Onsager's bound for 40 ions in a round harmonic trap

40 classical point ions move in three dimensions: 20 of kind A (charge q = 1), 12 of kind B (charge q = 3) and 8 of kind C (charge q = 13). A pair at distance r has the energy qq′/r, and the trap gives each particle qρ²/2, where ρ is its distance from the centre. Enclose the lowest energy E₀.

Bounds are rounded outwards (lower ones down, upper ones up). Gaps come from the printed bounds.

Onsager's idea is to smear each charge over a ball of radius a. By Newton's theorem that can only lower the repulsions, and it adds the self-energy 3q²/(5a). The result is a charged fluid, whose energy is convex in its density, so it can't lie below the fluid's equilibrium.

The fluid. A layer that encloses the charge y balances at ρ³ = y, and adds (3/2)(y²)^(1/3) per unit charge, whose integral is 0.9(y⁵)^(1/3). Here y runs from 0 to 160, so ρ runs from 0 to 5.4288 and the energy is 4244.004.

Smearing also raises a particle's trap energy by (3/10)qa². The two costs are least at a³ = q, when the ball has the fluid's density, and then total 0.9q²/a. The table uses the unrounded a.
kind | a | cost each | cost in all
A | 1 | 0.9 | 18.000
B | 1.4422 | 5.61623 | 67.395
C | 2.3513 | 64.68667 | 517.493
Subtracting 602.888 gives E₀ ≥ 3641.11.

The best of 300 numerical descents gives 3641.11 ≤ E₀ ≤ 3646.81. Its particles lie at these ρ:
kind | fluid | crystal | 2a | median distance to the nearest particle of any kind
A | 0.00–5.43 | 1 at 2.36, 19 at 4.70–4.93 | 2.00 | 2.07
B | 0.00–5.43 | 1 at 0.06, 11 at 4.44–4.62 | 2.88 | 2.26
C | 0.00–5.43 | 8 at 3.50–3.59 | 4.70 | 2.94

Overlapping balls account for 10.6% of the gap (uncertified, from unrounded values): 7 AA pairs within 2.00, the closest at 1.60 (0.1%); 15 AB pairs within 2.44, the closest at 2.10 (0.1%); 41 AC pairs within 3.35, the closest at 2.90 (1.4%); 6 BB pairs within 2.88, the closest at 2.42 (0.2%); 36 BC pairs within 3.79, the closest at 3.15 (5.4%) and 14 CC pairs within 4.70, the closest at 4.08 (3.4%). The rest is the smeared crystal's energy above the fluid's. Relative to the correlation energy, 597.2, by which the crystal undercuts the 4244.004 of the fluid, the gap is 0.95%. Other shapes, each at its best size, do no better:
smearing | lower bound | gap
hollow spheres | 3611.0 | 6.0%
Gaussian clouds | 3620.6 | 4.4%
balls of one radius, 2.099 | 3609.4 | 6.3%

By the virial theorem the trap holds a third of E₀, so in any ground state its energy is between 1213.70 and 1215.61.